Temple and Schur bounds for Cu₄ as a cubane

All 4 sites are Cu²⁺ (s = 1/2). H = Σ J Sᵢ·Sⱼ over 6 bonds (model values, cm⁻¹):
J = 80 on 3–4
J = 60 on 1–2, 1–3, 1–4, 2–3
J = 40 on 2–4
Bound E(S), the lowest energy of total spin S, and find the ground state's spin.

Bounds are rounded outwards (lower ones down, upper ones up), and the squared elements w and the terms of Schur's sum are rounded up. Errors and differences come from the printed numbers.

With S(…) summing spins, H is H₀ = 80 S₃·S₄ + 60 S₁·S(3,4) + 60 S(1,3,4)·S₂ plus V = −20 S₂·S₄. If S(3,4) and S(1,3,4) have spins a and b, H₀ has Kambe's levels ε = 10 a(a+1) + 30 S(S+1) − 105. Also −20 S₂·S₄ ≥ −20×(1/2)×(1/2) = −5.

By Weyl, a sector's nth level is at least its nth ε − 5; ρ is this bound for n = 2. Its first Kambe state has ⟨H⟩ = η ≥ E, where each bond of V adds J × projection factors × the dot product of the groups it joins. V's squared elements w to other states follow from 6j symbols, and only nonzero ones are listed. Temple gives E ≥ η − Σw/(ρ − η) if η < ρ. The Schur complement gives E ≥ L if L < ρ and Σ w/(ε − 5 − L) ≤ η − L.

S = 1, 3 multiplets: (a, b) = (0, 1/2) at ε = −45, (1, 1/2) at −25, (1, 3/2) at −25.
  η = −45 + 0 = −45, and ρ = −30.
  To (1, 1/2) at −25: w = 20²×1/48 < 8.334
  To (1, 3/2) at −25: w = 20²×1/6 < 66.67
  Temple: E ≥ −45 − 75.004/15 ≥ −50.01.
  Schur: L = −48.96 works, as 8.334/18.96 + 66.67/18.96 ≤ 0.44 + 3.517 = 3.957 ≤ 3.96.

S = 0, 2 multiplets: (a, b) = (0, 1/2) at ε = −105, (1, 1/2) at −85.
  η = −105 + 0 = −105, and ρ = −90.
  To (1, 1/2) at −85: w = 20²×3/16 = 75
  Temple: E ≥ −105 − 75/15 ≥ −110.00.
  Schur: L = −108.96 works, as 75/18.96 ≤ 3.956 ≤ 3.96.

Diagonalization certifies −47.321 ≤ E(1) ≤ −47.320. Errors from that upper end, relative to η − E ≈ −45 + 47.32 = 2.32, with Schur and Ritz keeping the lowest Kambe states exactly:
  Weyl: ≥ −50 (116%)
  Temple: ≥ −50.01 (116%)
  1 state: ≥ −48.96 (71%), ≤ −45 (100%)
Second-order perturbation theory, −45 − 8.334/20 − 66.67/20 ≈ −48.75, is too low by 62% of η − E.

For other spins Weyl gives E(2) ≥ 90 from (1, 3/2). So S = 0 is lowest, by between −47.321 + 105 = 57.679 and −47.32 + 108.96 = 61.64 cm⁻¹.